Testing seven moments of three qubits

X, Y, Z are Pauli matrices. Does any state have these means?
  (a) ⟨X₁⟩ = −0.6, ⟨X₂⟩ = 0.9, ⟨Z₁⟩ = −0.6, ⟨X₁X₂⟩ = −0.3, ⟨Z₁X₂⟩ = −0.8, ⟨Z₂X₃⟩ = −0.1, ⟨Z₁Z₂X₃⟩ = 0.2
  (b) ⟨X₁⟩ = −0.6, ⟨X₂⟩ = −0.4, ⟨Z₁⟩ = −0.4, ⟨X₁X₂⟩ = 0.9, ⟨Z₁X₂⟩ = 0.1, ⟨Z₂X₃⟩ = −0.2, ⟨Z₁Z₂X₃⟩ = −0.3
  (c) ⟨X₁⟩ = −0.7, ⟨X₂⟩ = 0.3, ⟨Z₁⟩ = 0.5, ⟨X₁X₂⟩ = −0.7, ⟨Z₁X₂⟩ = 0.2, ⟨Z₂X₃⟩ = 0.6, ⟨Z₁Z₂X₃⟩ = 0.2
  (d) ⟨X₁⟩ = 0.2, ⟨X₂⟩ = 0.5, ⟨Z₁⟩ = 0.9, ⟨X₁X₂⟩ = 0.4, ⟨Z₁X₂⟩ = 0.7, ⟨Z₂X₃⟩ = 0.2, ⟨Z₁Z₂X₃⟩ = 0

(a) For A = x₁·X₁Z₂ + x₂·iY₁Z₂ + x₃·iZ₁Y₂ + x₄·Y₁Y₂ + x₅·iY₁X₃ with real x, every state has ⟨A†A⟩ = xᵀMx ≥ 0. Here Mᵢⱼ is the real part of ⟨Oᵢ†Oⱼ⟩, for the operators O in A:
  M₁₁ = 1; M₁₂ = −⟨Z₁⟩; M₁₃ = 0; M₁₄ = ⟨Z₁X₂⟩; M₁₅ = −⟨Z₁Z₂X₃⟩
  M₂₂ = 1; M₂₃ = ⟨X₁X₂⟩; M₂₄ = −⟨X₂⟩; M₂₅ = ⟨Z₂X₃⟩
  M₃₃ = 1; M₃₄ = −⟨X₁⟩; M₃₅ = 0
  M₄₄ = 1; M₄₅ = 0
  M₅₅ = 1
With the given numbers, M = [[1, 0.6, 0, −0.8, −0.2], [0.6, 1, −0.3, −0.9, −0.1], [0, −0.3, 1, 0.6, 0], [−0.8, −0.9, 0.6, 1, 0], [−0.2, −0.1, 0, 0, 1]]. No principal 2 × 2 minor is negative. Completing squares,
  10xᵀMx = (1/10)(−3x₂ + 10x₃ + 6x₄)² + (1/10)(−10x₁ − 9x₂ + 8x₄)² + (−3x₁ + x₂ − x₅)² + (1/9)(−5x₁ + 9x₅)² − (106/9)x₁².

The squared forms are independent, so a negative coefficient makes xᵀMx negative for some x, and no state has these means. For example, A = X₁Z₂ + iY₁Z₂ − iZ₁Y₂ + 2Y₁Y₂ demands 7 − 2⟨Z₁⟩ + 4⟨Z₁X₂⟩ − 2⟨X₁X₂⟩ − 4⟨X₂⟩ + 4⟨X₁⟩ ≥ 0, but 7 − 2·(−0.6) + 4·(−0.8) − 2·(−0.3) − 4·0.9 + 4·(−0.6) = −0.4.

(b) With the given numbers, M = [[1, 0.4, 0, 0.1, 0.3], [0.4, 1, 0.9, 0.4, −0.2], [0, 0.9, 1, 0.6, 0], [0.1, 0.4, 0.6, 1, 0], [0.3, −0.2, 0, 0, 1]]. Completing squares,
  10xᵀMx = (1/10)(9x₂ + 10x₃ + 6x₄)² + (1/10)(3x₁ − 2x₂ + 10x₅)² + (1/150)(46x₁ + 15x₂ − 14x₄)² + (1/28650)(397x₁ + 382x₄)² − (2007/191)x₁².

No state has these means: A = X₁Z₂ − 2iY₁Z₂ + 2iZ₁Y₂ − iY₁X₃ demands 10 + 4⟨Z₁⟩ + 2⟨Z₁Z₂X₃⟩ − 8⟨X₁X₂⟩ + 4⟨Z₂X₃⟩ ≥ 0, but 10 + 4·(−0.4) + 2·(−0.3) − 8·0.9 + 4·(−0.2) = −0.2.

(c) With the given numbers, M = [[1, −0.5, 0, 0.2, −0.2], [−0.5, 1, −0.7, −0.3, 0.6], [0, −0.7, 1, 0.7, 0], [0.2, −0.3, 0.7, 1, 0], [−0.2, 0.6, 0, 0, 1]]. Completing squares,
  10xᵀMx = (2/5)(−x₁ + 3x₂ + 5x₅)² + (1/10)(−7x₂ + 10x₃ + 7x₄)² + (1/150)(−38x₁ + 15x₂ + 19x₄)² + (1/15150)(511x₁ + 202x₄)² − (3487/202)x₁².

No state has these means: A = X₁Z₂ + 2iY₁Z₂ + 2iZ₁Y₂ − Y₁Y₂ − iY₁X₃ demands 11 − 4⟨Z₁⟩ − 2⟨Z₁X₂⟩ + 2⟨Z₁Z₂X₃⟩ + 8⟨X₁X₂⟩ + 4⟨X₂⟩ − 4⟨Z₂X₃⟩ + 4⟨X₁⟩ ≥ 0, but 11 − 4·0.5 − 2·0.2 + 2·0.2 + 8·(−0.7) + 4·0.3 − 4·0.6 + 4·(−0.7) = −0.6.

(d) With the given numbers, M = [[1, −0.9, 0, 0.7, 0], [−0.9, 1, 0.4, −0.5, 0.2], [0, 0.4, 1, −0.2, 0], [0.7, −0.5, −0.2, 1, 0], [0, 0.2, 0, 0, 1]]. Completing squares,
  10xᵀMx = (2/5)(x₂ + 5x₅)² + (2/5)(2x₂ + 5x₃ − x₄)² + (1/10)(10x₁ − 9x₂ + 7x₄)² + (1/470)(21x₂ + 47x₄)² − (244/235)x₂².

No state has these means: A = 3X₁Z₂ + 3iY₁Z₂ − iZ₁Y₂ − Y₁Y₂ − iY₁X₃ demands 21 − 18⟨Z₁⟩ − 6⟨Z₁X₂⟩ + 6⟨Z₁Z₂X₃⟩ − 6⟨X₁X₂⟩ + 6⟨X₂⟩ − 6⟨Z₂X₃⟩ − 2⟨X₁⟩ ≥ 0, but 21 − 18·0.9 − 6·0.7 − 6·0.4 + 6·0.5 − 6·0.2 − 2·0.2 = −0.4.